Ground-state bootstrap of an anharmonic well in a magnetic field

A spinless particle of unit mass and charge moves in ℝ², with ħ = 1, in a uniform field B = 3 across the plane. H = ½(p − A)² + V, with A = ½B(−y, x) and
  V = 0.25x⁴ + 0.5y² + 0.5x²y².
Bound the ground energy E₀ on both sides.

Bounds, including those on trial energies, are rounded outwards (lower ones down, upper ones up). Widths, growth factors and percentages come from the printed numbers, and keep two significant digits.

Expanded,
  H = 0.5p_x² + 0.5p_y² − 1.5xp_y + 1.5yp_x + 0.25x⁴ + 0.5x²y² + 1.125x² + 1.625y².
Means are averaged over the symmetries (x, y) → (−x, −y); y → −y with complex conjugation. The equations of motion are
  i[H, x] = p_x + 1.5y
  i[H, y] = p_y − 1.5x
  i[H, p_x] = 1.5p_y − x³ − xy² − 2.25x
  i[H, p_y] = −1.5p_x − x²y − 3.25y
and stationarity gives
  O = xy: ⟨xp_y⟩ + ⟨yp_x⟩ − 1.5⟨x²⟩ + 1.5⟨y²⟩ = 0
  O = xp_x: ⟨p_x²⟩ + 1.5⟨xp_y⟩ + 1.5⟨yp_x⟩ − ⟨x⁴⟩ − ⟨x²y²⟩ − 2.25⟨x²⟩ = 0
  O = yp_y: ⟨p_y²⟩ − 1.5⟨xp_y⟩ − 1.5⟨yp_x⟩ − ⟨x²y²⟩ − 3.25⟨y²⟩ = 0
No operator lowers the ground energy, so ⟨O†[H, O]⟩ ≥ 0:
  O = x − iy: −⟨xp_y⟩ + ⟨yp_x⟩ + 1.5⟨x²⟩ + 1.5⟨y²⟩ + 1 ≥ 0
  O = p_x + ip_y: −1.5⟨p_x²⟩ − 1.5⟨p_y²⟩ + ⟨x³p_y⟩ − ⟨x²yp_x⟩ + ⟨xy²p_y⟩ + 2.25⟨xp_y⟩ − 3.25⟨yp_x⟩ + 2⟨x²⟩ + 0.5⟨y²⟩ + 2.75 ≥ 0
  O = p_x − ip_y: 1.5⟨p_x²⟩ + 1.5⟨p_y²⟩ − ⟨x³p_y⟩ + ⟨x²yp_x⟩ − ⟨xy²p_y⟩ − 2.25⟨xp_y⟩ + 3.25⟨yp_x⟩ + 2⟨x²⟩ + 0.5⟨y²⟩ + 2.75 ≥ 0
  O = p_x − ix: −⟨p_x²⟩ + 1.5⟨xp_y⟩ − 1.5⟨yp_x⟩ − ⟨x⁴⟩ − ⟨x²y²⟩ − 0.75⟨x²⟩ + 0.5⟨y²⟩ + 1.625 ≥ 0
  O = p_y − iy: −⟨p_y²⟩ + 1.5⟨xp_y⟩ − 1.5⟨yp_x⟩ − ⟨x²y²⟩ + 0.5⟨x²⟩ − 3.25⟨y²⟩ + 2.125 ≥ 0
Products of x and p are Weyl-ordered.

The lowest Landau level and V ≥ 0 give E₀ ≥ 1.5. With mixed moments, H equals 1.66 + 0.5x²y² + Σ v†Gv, where the positive pivots of G's Gaussian elimination show that it is a sum of squares:
  v = (x², 1), G = [0.25, −0.0965; −0.0965, 0.0431], pivots ≈ 0.25, 0.0059
    v†Gv = 0.25x⁴ − 0.193x² + 0.0431
  v = (p_y, ip_x, iy, x), G = [0.5, −0.4399, −0.8966, −0.75; −0.4399, 0.5, 0.75, 0.8065; −0.8966, 0.75, 1.625, 1.294; −0.75, 0.8065, 1.294, 1.318], pivots ≈ 0.50, 0.11, 0.0039, 0.0026
    v†Gv = 0.5p_x² + 0.5p_y² − 1.5xp_y + 1.5yp_x + 1.318x² + 1.625y² − 1.7031
So E₀ ≥ 1.66.

By themselves, squares O†O with O above weight 2 add nothing, since their leading terms can't cancel. They count in the rows that impose both ⟨O†O⟩ ≥ 0 and ⟨O†[H, O]⟩ ≥ 0. The weights are 1 for x and y and 2 for each momentum. The table has the least and greatest ⟨H⟩ that the constraints allow, for all O up to a weight, from exactly checked semidefinite duals. The width between them is relative to E₀ − min V ≈ 1.76.

constraints | free moments | lower | upper | width | seconds
squares only | 9 | 1.667 | none | — | 0.04
both, weight 2 | 7 | 1.667 | 1.98 | 0.18 | 0.06
both, weight 3 | 15 | 1.75685 | 1.7594 | 0.0014 | 0.1
both, weight 4 | 24 | 1.75705797 | 1.757072 | 8.0×10⁻⁶ | 0.2
both, weight 5 | 39 | 1.75705889 | 1.75705892 | 1.7×10⁻⁸ | 0.8

A trial state with 46 oscillator states a mode gives E₀ ≤ 1.75705890. With constraints left out at weight 3, each bound's distance from the opposite end of the best interval, [1.75705889, 1.75705890], grows by the factor in brackets:

restriction | lower | upper
momenta appear in no product | 1.7488 (×40) | 1.87 (×48)
no O above weight 2 mixes variables | 1.7513 (×28) | 1.769 (×5.1)
⟨O†[H, O]⟩ ≥ 0 only to weight 2, stationarity kept | 1.667 (×430) | 1.98 (×95)
⟨O†O⟩ only to weight 2 | 1.708 (×230) | 1.92 (×70)

With ⟨H⟩ at most the trial state's energy, the constraints bound other means, beside uncertified values.

mean of | certified at weight 3 | an optimum with squares only
L = xp_y − yp_x | [0.0019, 0.0031] | 0.051
x² + y² | [0.5424, 0.5437] | 0.62
x² − y² | [0.0223, 0.0249] | 0.15
(x² + y²)² | [0.5761, 0.5816] | not fixed

The trial states (x + iy)ᵐ exp(−(x² + y²)/4v) have energies
  m = 0: 0.25/v + 2.75v + 1.25v² ≤ 1.760 at v = 0.27
  m = 1: 0.5/v − 1.5 + 5.5v + 3.75v² ≤ 2.107 at v = 0.26
At B = 0, weight 3 and a trial state put the ground energy in [1.0128, 1.0143], so the diamagnetic shift is in [0.74275, 0.74426]. Keeping the zero-field state adds B²⟨x² + y²⟩/8 ≈ 0.943, which is 27% above the shift's upper bound. In other fields, at weight 3:

B | E₀ | ⟨xp_y − yp_x⟩
1.5 | [1.2320, 1.2409] | [−0.001, 0.011]
4.5 | [2.40974, 2.41038] | [0.0078, 0.0106]
6 | [3.11134, 3.11146] | [0.0176, 0.0186]